How much frustration a ferromagnet on the square-hexagon-dodecagon lattice with the short diagonals of its dodecagons survives, J = (−1, −1, −1, J₄)

Spins 1/2 sit on the infinite square-hexagon-dodecagon lattice with the short diagonals of its dodecagons. Its 2D cell has twelve sites (A1 to A12), and A9(1,0) is A9 shifted by (1,0) cells. Each cell's 30 bonds form four symmetry classes:
class 1, J₁ = −1: A1–A9(1,0), A2–A12(1,0), A3–A11(1,−1), A4–A10(0,1), A5–A6(−1,1), A7–A8(0,−1) (making dimers)
class 2, J₂ = −1: A1–A2, A3–A6, A4–A8, A5–A11, A7–A10, A9–A12 (making dimers)
class 3, J₃ = −1: A1–A3, A2–A8, A4–A11, A5–A12, A6–A7, A9–A10 (making dimers)
class 4, J₄ > 0: A1–A6, A1–A8, A2–A3, A2–A4, A3–A7, A4–A5, A5–A9, A6–A10, A7–A9, A8–A11, A10–A12, A11–A12 (short diagonals, making hexagons)
H = Σ J Sᵢ·Sⱼ counts each bond once, with ħ = 1. Bound J₄*, the largest J₄ at which the fully polarized state is a ground state.

Bounds are rounded outwards (lower ones down, upper ones up), and a tiny safety margin can shift even round values. Gaps and percentages come from the printed bounds.

Let p₁, p₂, p₃, p₄ average the singlet projector Π = 1/4 − S·S by class. A cell's energy exceeds the polarized state's by 6p₁ + 6p₂ + 6p₃ − 12J₄p₄. Three spins obey aΠ₁₂ + bΠ₂₃ ≥ Π₁₃/(1/a + 1/b) for a, b > 0, like conductances in series. The path A1–A3–A6 spans a class-4 bond. Sharing each ferromagnetic coupling among that path's symmetry copies gives 1/2 to its one class-2 bond and 1/2 to its one class-3 bond. So J₄* ≥ 1/(2 + 2) = 1/4.

To test magnons of long wavelength, tilt the spins by small angles proportional to u = 0, 1, 0, 5, 8, 1, 3, 3, 7, 5, 7, 8 on A1, A2, A3, A4, A5, A6, A7, A8, A9, A10, A11, A12, growing by −7 and 0 per cell along the axes. A bond's Π is then proportional to (Δu)², and by class Σ(Δu)² is 0, 4 × 1² + 2 × 2² = 12, 4 × 2² = 16 and 4 × 1² + 4 × 3² + 4 × 4² = 104. So J₄* ≤ (12 + 16)/104 = 7/26 < 0.270.

Each of these optimized states lies below the polarized one for J₄ over its entry, by interval arithmetic.
state | J₄* ≤
one magnon, with Bloch phases (1°, 3°) per cell | 0.268
24 unentangled spins, repeated by (1,0) (1,−2), with p₄ = 0.04 | 0.296
two 12-site clusters, repeated by (1,0) (1,−2), with p₄ = 0.07 | 0.296
two 12-site clusters joined by six 4-site gates, repeated by (1,0) (1,−2), with p₄ = 0.18 | 0.294
A search for compact bound states of two, three or four magnons found none that beats one magnon.

Spread the coefficients of 6p₁ + 6p₂ + 6p₃ − 12J₄p₄ over a cluster to make an operator W, perhaps with added terms whose weights cancel over equivalent places. If W ≥ 0, then summing its symmetry copies shows that no state lies below the polarized one, so J₄* ≥ J₄. Here are six of 50 clusters tried with tuned weights, each the best trade-off of bound and simplicity in its size range, except V, picked as a weaker contrast:
I, a class-1 bond with four of its eight neighbours: A1, A9(1,0), A3, A10(1,0), A6, A7(1,0)
II, a hexagon with two of its 14 neighbours: A1, A8, A7(0,1), A6(0,1), A5(1,0), A9(1,0), A2, A12(1,0)
III, a class-3 bond with four of its six neighbours and four further sites: A1, A3, A2, A6, A9(1,0), A11(1,−1), A12(1,0), A5(1,−1), A10(1,0), A4(1,−1)
IV, a hexagon with six of its twelve neighbours: A1, A3, A11(1,−1), A4(1,−1), A10(1,0), A9(1,0), A2, A6, A7(1,0), A12(1,0), A5(1,−1), A8(1,−1)
V, a square with its eight neighbours: A1, A2, A12(1,0), A9(1,0), A3, A8, A5(1,0), A10(1,0), A4, A6, A7(1,0), A11(1,0)
VI, a hexagon with eight of its 14 neighbours: A1, A8, A7(0,1), A6(0,1), A5(1,0), A9(1,0), A2, A12(1,0), A4, A11(1,0), A3(0,1), A10(0,1), A3, A10(1,0)
The table has the best J₄ at which a search by Newton's method certified each, to 0.001, with the number of free weights in brackets.
cluster | sites | equal weights | tuned weights | added pair terms | added four-site terms | gap relative to 0.268 | seconds
I | 6 | 0.249 | none free | none free | none free | 7.1% | 0.1
II | 8 | 0.199 | 0.253 (3) | 0.261 (6) | 0.261 (21) | 2.6% | 0.9
III | 10 | 0.224 | 0.257 (5) | 0.261 (12) | not run | 2.6% | 0.7
IV | 12 | 0.261 | 0.261 (1) | none free | not run | 2.6% | 0.7
V | 12 | 0.222 | 0.249 (2) | none free | not run | 7.1% | 3
VI | 14 | 0.215 | 0.261 (10) | 0.261 (28) | not run | 2.6% | 9

At J₄ = 0.26, number the sites of IV from 1 to 12 and share out these weights evenly:
Π, class 1, total 6: 3 over 1–6, 2–3, 4–5; 3 over 7–10, 8–11, 9–12
Π, class 2, total 6: 6 over 1–7, 2–8, 3–11, 4–12, 5–9, 6–10
Π, class 3, total 6: 6 over 1–2, 3–4, 5–6
Π, class 4, total −3.12: −3.12 over 1–8, 2–7, 3–12, 4–11, 5–10, 6–9
Interval Cholesky factorization proves W ≥ 0.0020 outside the polarized multiplet, where it vanishes, so J₄* ≥ 0.26. The table's 0.261 comes from a separate certificate at that J₄, with equal weights.

The best lower bound is the table's entry for II with added pair terms, whose certificate isn't printed. So 0.261 ≤ J₄* ≤ 0.268. Cluster II closes 61% of the distance from 0.25 to 0.268. No state tried beats the single magnon's 0.268, but the bounds leave room for one.